The critical coupling of a confined well in three dimensions

(a) A particle in three dimensions is kept in r < 1, with ∂ψ/∂n = −4ψ at r = 1. It has H = p² − λv, with ħ = 1 and v = r. Enclose the coupling λ₁ above which it has a negative level.
(b) As in (a), with v = r².
(c) As in (a), with v = r³.

Bounds are rounded outwards (lower ones down, upper ones up), and β is rounded up. Gaps and percentages come from the rounded numbers as printed.

(a) The lowest state f is radial. Here ∇²f = f″ + 2f′/r, with weight r². The wall sets f′(1) = −4f(1). Let G invert f ↦ −∇²f; here Grⁿ = ((n + 6)/4 − rⁿ⁺²)/((n + 2)(n + 3)). Then 1/λ₁ is the top eigenvalue of the positive Birman–Schwinger operator K = Gv. The trace of K is (Gv)(0) = 7/48, so λ₁ ≥ 48/7 > 6.8571.

For f > 0 and g = Kf, −∇²g = vf, so Barta's inequality and the Rayleigh quotient of g give inf f/g ≤ λ₁ ≤ ∫vfg/∫vg². Integrals use ∫rⁿ = 1/(n + 3) with the weight.

With f = 1, vf = r and g = (1/48)h, where h = 7 − 4r³.
  (7 − 4r³)(f/g − 48/7) = 192r³/7 ≥ 0
  ∫vfh = 7/4 − 4/7 = 33/28
  ∫vh² = 49/4 − 8 + 8/5 = 117/20
So λ₁ ≥ 48/7 > 6.8571 and λ₁ ≤ 48·(33/28)/(117/20) = 880/91 < 9.6704.

With f = 7 − 4r³, vf = 7r − 4r⁴ and g = (1/336)h, where h = 263 − 196r³ + 32r⁶.
  (263 − 196r³ + 32r⁶)(f/g − 143/16) = 23/16 + 1631r³/4 − 286r⁶ = r³(1 − r)(286 + 286r + 286r²) + 487r³/4 + 23/16 ≥ 0
  ∫vfh = 1841/4 − 2424/7 + 504/5 − 128/13 = 372951/1820
  ∫vh² = 69169/4 − 14728 + 27624/5 − 12544/13 + 64 = 1868913/260
So λ₁ ≥ 143/16 = 8.9375 and λ₁ ≤ 336·(372951/1820)/(1868913/260) < 9.5787.

By the trace, K's other eigenvalues are at most 7/48 − 23073/221008 ≤ 0.042 = β. This f has ∫vf² = 49/4 − 8 + 8/5 = 117/20, and Temple's inequality for K gives λ₁ ≥ (∫vfg − β∫vf²)/(∫vg² − β∫vfg) = (124317/203840 − 0.042·(117/20))/(207657/3261440 − 0.042·(124317/203840)) > 9.5695.

So 9.5695 ≤ λ₁ ≤ 9.5787, a gap of 0.096% of λ₁ itself. Numerically (uncertified) λ₁ ≈ 9.57569. On the same scale the lower bounds 6.8571, 6.8571, 8.9375 and 9.5695 miss it by 28%, 28%, 6.7% and 0.065%, and the upper bounds 9.6704 and 9.5787 by 0.99% and 0.031%.

(b) The trace of K is (Gv)(0) = 1/10, so λ₁ ≥ 10.

With f = 1, vf = r² and g = (1/20)h, where h = 2 − r⁴.
  (2 − r⁴)(f/g − 10) = 10r⁴ ≥ 0
  ∫vfh = 2/5 − 1/9 = 13/45
  ∫vh² = 4/5 − 4/9 + 1/13 = 253/585
So λ₁ ≥ 10 and λ₁ ≤ 20·(13/45)/(253/585) = 3380/253 < 13.3597.

With f = 2 − r⁴, vf = 2r² − r⁶ and g = (1/360)h, where h = 57 − 36r⁴ + 5r⁸.
  (57 − 36r⁴ + 5r⁸)(f/g − 101/8) = 3/8 + 189r⁴/2 − 505r⁸/8 = r⁴(1 − r²)(505/8 + 505r²/8) + 251r⁴/8 + 3/8 ≥ 0
  ∫vfh = 114/5 − 43/3 + 46/13 − 5/17 = 38822/3315
  ∫vh² = 3249/5 − 456 + 1866/13 − 360/17 + 25/21 = 7364164/23205
So λ₁ ≥ 101/8 = 12.625 and λ₁ ≤ 360·(38822/3315)/(7364164/23205) < 13.2848.

By the trace, K's other eigenvalues are at most 1/10 − 1841041/24457860 ≤ 0.025 = β. This f has ∫vf² = 4/5 − 4/9 + 1/13 = 253/585, and Temple's inequality for K gives λ₁ ≥ (∫vfg − β∫vf²)/(∫vg² − β∫vfg) = (19411/596700 − 0.025·(253/585))/(1841041/751842000 − 0.025·(19411/596700)) > 13.2799.

So 13.2799 ≤ λ₁ ≤ 13.2848, a gap of 0.037% of λ₁ itself. Numerically (uncertified) λ₁ ≈ 13.28302. On the same scale the lower bounds 10.0000, 10.0000, 12.6250 and 13.2799 miss it by 25%, 25%, 5.0% and 0.023%, and the upper bounds 13.3597 and 13.2848 by 0.58% and 0.013%.

(c) The trace of K is (Gv)(0) = 3/40, so λ₁ ≥ 40/3 > 13.33333.

With f = 1, vf = r³ and g = (1/120)h, where h = 9 − 4r⁵.
  (9 − 4r⁵)(f/g − 40/3) = 160r⁵/3 ≥ 0
  ∫vfh = 3/2 − 4/11 = 25/22
  ∫vh² = 27/2 − 72/11 + 1 = 175/22
So λ₁ ≥ 40/3 > 13.33333 and λ₁ ≤ 120·(25/22)/(175/22) = 120/7 < 17.14286.

With f = 9 − 4r⁵, vf = 9r³ − 4r⁸ and g = (1/440)h, where h = 241 − 132r⁵ + 16r¹⁰.
  (241 − 132r⁵ + 16r¹⁰)(f/g − 131/8) = 109/8 + 803r⁵/2 − 262r¹⁰ = r⁵(1 − r)(262 + 262r + 262r² + 262r³ + 262r⁴) + 279r⁵/2 + 109/8 ≥ 0
  ∫vfh = 723/2 − 2152/11 + 42 − 64/21 = 94625/462
  ∫vh² = 58081/6 − 5784 + 1571 − 1408/7 + 128/13 = 2880625/546
So λ₁ ≥ 131/8 = 16.375 and λ₁ ≤ 440·(94625/462)/(2880625/546) = 78728/4609 < 17.08137.

By the trace, K's other eigenvalues are at most 3/40 − 4609/78728 ≤ 0.017 = β. This f has ∫vf² = 27/2 − 72/11 + 1 = 175/22, and Temple's inequality for K gives λ₁ ≥ (∫vfg − β∫vf²)/(∫vg² − β∫vfg) = (18925/40656 − 0.017·(175/22))/(10475/384384 − 0.017·(18925/40656)) > 17.07843.

So 17.07843 ≤ λ₁ ≤ 17.08137, a gap of 0.017% of λ₁ itself. Numerically (uncertified) λ₁ ≈ 17.080243. On the same scale the lower bounds 13.33333, 13.33333, 16.37500 and 17.07843 miss it by 22%, 22%, 4.1% and 0.011%, and the upper bounds 17.14286 and 17.08137 by 0.37% and 0.0066%.